Error bounds on the dipole moment μ_y of methylhydrazine

Methylhydrazine, CH₆N₂, has the SMILES CNN, whose order numbers its heavy atoms. The conformer taken has these (x, y, z) in Å: C1 (0.04, −0.15, −1.04), N2 (0.06, 0.67, 0.17), N3 (−0.16, −0.23, 1.33), H on C1 (0.96, −0.73, −1.10), H on C1 (0.01, 0.52, −1.91), H on C1 (−0.82, −0.84, −1.08), H on N2 (−0.79, 1.23, 0.16), H on N3 (0.66, −0.85, 1.31), H on N3 (0.03, 0.37, 2.14). Ĥ is the Coulomb Hamiltonian of 8 electrons (18 more are frozen) in 8 orbitals: 10a² 11a² 12a² 13a² of Hartree–Fock (RHF) in cc-pVDZ, and the span of their 4 most occupied MP2 natural virtuals. Its rounded integrals define a finite-basis problem, not the continuum one. Energies are in mEh, with totals counted from E(RHF) = −150.212 Eh. The Fock levels are 10a −532, 11a −511 (40% on H), 12a −490 (46% on N3), 13a −347 (52% on N2), 14a 556 (48% on N2), 15a 666 (47% on C1), 16a 896 and 17a 1013. Percentages are uncertified weights of orbitals on atoms (all H together) and, below, of vectors in excitations i → a of the RHF determinant (only the largest are listed).

ψ is the lowest of 1764 ¹A states (in C₁), and A is the dipole moment μ_y, Σqy over all charges q, about the centre of nuclear charge (in D). Operators are projected on these states. Enclose ⟨A⟩ in ψ from the means E, a and standard deviations σ, Δ of Ĥ, A in trial states φ: the normalized Møller–Plesset wavefunctions through a given order. A sharp floor under the second level may be used. Bounds are rounded outwards. Widths are taken from the printed bounds; other table entries, intermediate steps and diagnostics use unrounded values.

As an exception, ratios quoted in the text come from the printed numbers. Bounds on sin θ and the margin after ± are rounded up, and the worst-case cos θ down.

The one-electron matrix of A has the rounded eigenvalues −2.7, −2.46, −1.63, −0.16, 0.22, 0.65, 1.94, 2.29, and the frozen electrons add 0.32. Filling the unrounded ones from either end with 4 pairs gives A₋ = −13.6 ≤ A ≤ A₊ = 10.6. Shell by shell, RHF gives 0.321 (frozen electrons) − 2×0.367 (10a) − 2×0.207 (11a) + 2×1.229 (12a) − 2×0.781 (13a) ≈ 0.07. The determinant's Δ² = 2×1.11² (11a → 14a) + 2×0.895² (10a → 15a) + 2×0.660² (10a → 14a) + 2×0.656² (13a → 16a) + 2×0.554² (13a → 14a) + 2×0.458² (11a → 15a) + … ≈ 2.89², and its σ² = 268² is 12% 12a 13a → 16a 17a, 10% 11a 13a → 14a 17a and 9.6% 10a 13a → 15a 16a. The second ¹A level (95% 13a → 14a), rounded down, is β = 462. A verified Cholesky factorization of Ĥ − β plus a rank-one term proves that only ψ lies below it (this step needs the whole matrix, and is not timed below).

Write ψ = φ cos θ + χ sin θ, with χ ⊥ φ. Any admixture of levels above β adds to the spread of φ's energy, so (Temple, Eckart) tan θ ≤ σ/(β − E), which for order 1 is 66.23/(462 + 34.2): at worst, sin θ = 0.1324 and cos θ = 0.9911. If B ⪰ 0 has mean b in φ, Cauchy–Schwarz gives ⟨B⟩ ≥ ⟨ψ|B|φ⟩²/b ≥ (b cos θ − Δ sin θ)²/b for a positive bracket (Weinhold). Here a = 0.06 and Δ = 2.699. For B = A + 13.6 the bracket is 13.66×0.9911 − 2.699×0.1324 = 13.18, so ⟨A⟩ ≥ −13.6 + 13.18²/13.66 ≈ −0.9. For B = 10.6 − A the bracket is 10.54×0.9911 − 2.699×0.1324 = 10.09, so ⟨A⟩ ≤ 10.6 − 10.09²/10.54 ≈ 1.0. Without Δ, the bound a ± (A₊ − A₋) sin θ = 0.06 ± 3.21 is 3.4 times as wide.

The same steps for each trial state, with the milliseconds taken to find it, give:
φ | dimension | ms | E | σ | a | Δ | sin θ ≤ | lower | upper
RHF | 1 | <0.1 | 0.0 | 268 | 0.07 | 2.89 | 0.503 | −5.8 | 5.1
order 1 | 153 | 2 | −34.2 | 66.2 | 0.06 | 2.70 | 0.133 | −0.9 | 1.0
order 2 | 1195 | 4 | −36.2 | 19.8 | 0.06 | 2.68 | 0.0397 | −0.18 | 0.29
order 3 | 1747 | 5 | −36.4 | 6.68 | 0.06 | 2.67 | 0.0134 | −0.02 | 0.13
order 4 | 1764 | 7 | −36.4 | 2.43 | 0.056 | 2.67 | 0.00487 | 0.030 | 0.083
order 6 | 1764 | 9 | −36.4 | 0.381 | 0.0564 | 2.67 | 0.000765 | 0.0523 | 0.0605
order 8 | 1764 | 12 | −36.4 | 0.0664 | 0.0563 | 2.67 | 0.000134 | 0.0556 | 0.0571

The RHF value, 0.06827, is first excluded by order 6, and order 8 proves that correlation in this space lowers ⟨A⟩ by 0.0111 to 0.0127 D. ⟨A⟩ is positive, as order 4 is the first to prove. The width at order 8 is 12% of 0.0120, the distance from RHF's 0.0683 to the uncertified true 0.0563.

Diagonalization (uncertified) gives E₀ = −36.42 and ⟨A⟩ = 0.05630, and locates the slack. For some of the trial states, the table compares the bound on sin θ that an exact E₀ would allow with the true value, and then shows what the error χ is made of and how much it changes ⟨A⟩:
φ | E − E₀ | Eckart's √((E − E₀)/(β − E₀)) | true sin θ | χ | unsigned cosine of χ and (A − a)φ | linear term, sin 2θ ⟨χ, Aφ⟩ | ⟨A⟩ − a
order 1 | 2.2 | 0.067 | 0.037 | 72% doubles | 0.031 | −0.0061 | −0.0062
order 2 | 0.21 | 0.021 | 0.013 | 59% doubles | 0.020 | 0.0013 | 0.0013
order 3 | 0.027 | 0.0075 | 0.0049 | 52% doubles | 0.0047 | 0.00012 | 0.00011
order 4 | 0.0041 | 0.0029 | 0.0020 | 50% doubles | 0.018 | −0.00020 | −0.00020
order 6 | 0.00012 | 0.00049 | 0.00035 | 52% doubles | 0.058 | −0.00011 | −0.00011

At order 2, the bound on sin θ is 3.1 times the truth: it allows for an error only 498 above E₀, while the root-mean-square excitation is 1560. For order 2, (A − a)φ is 98% singles and χ mainly doubles, and taking the two as parallel overstates the linear term 50-fold.

With order 8's sin θ ≤ 0.000134, other observables are bounded too:
observable | range | RHF | a | Δ | lower | upper
dipole moment μ_x, Σqx over all charges q, about the centre of nuclear charge (in D) | [−5.6, 7.3] | 0.2375 | 0.23106 | 1.73 | 0.23059 | 0.23153
dipole moment μ_z, Σqz over all charges q, about the centre of nuclear charge (in D) | [−31, 19.6] | −0.0822 | −0.0994 | 3.96 | −0.1006 | −0.0983

Varying N2–N3 (moving its two sides rigidly), with new orbitals, order 8 gives:
N2–N3 | β − E | σ | sin θ ≤ | range | a | Δ | lower | upper
1.30 Å | 605 | 0.0227 | 3.75×10⁻⁵ | [−10.3, 11.6] | 0.14924 | 2.86 | 0.14902 | 0.14946
1.48 Å | 498 | 0.0664 | 0.000134 | [−13.6, 10.6] | 0.0563 | 2.67 | 0.0556 | 0.0571
1.60 Å | 398 | 0.164 | 0.000413 | [−15.4, 11.6] | 0.0269 | 2.76 | 0.0246 | 0.0293
1.80 Å | 285 | 0.530 | 0.00186 | [−18.1, 13.7] | 0.0005 | 2.96 | −0.011 | 0.012

So ⟨A⟩ falls at each step from 1.30 Å to 1.80 Å.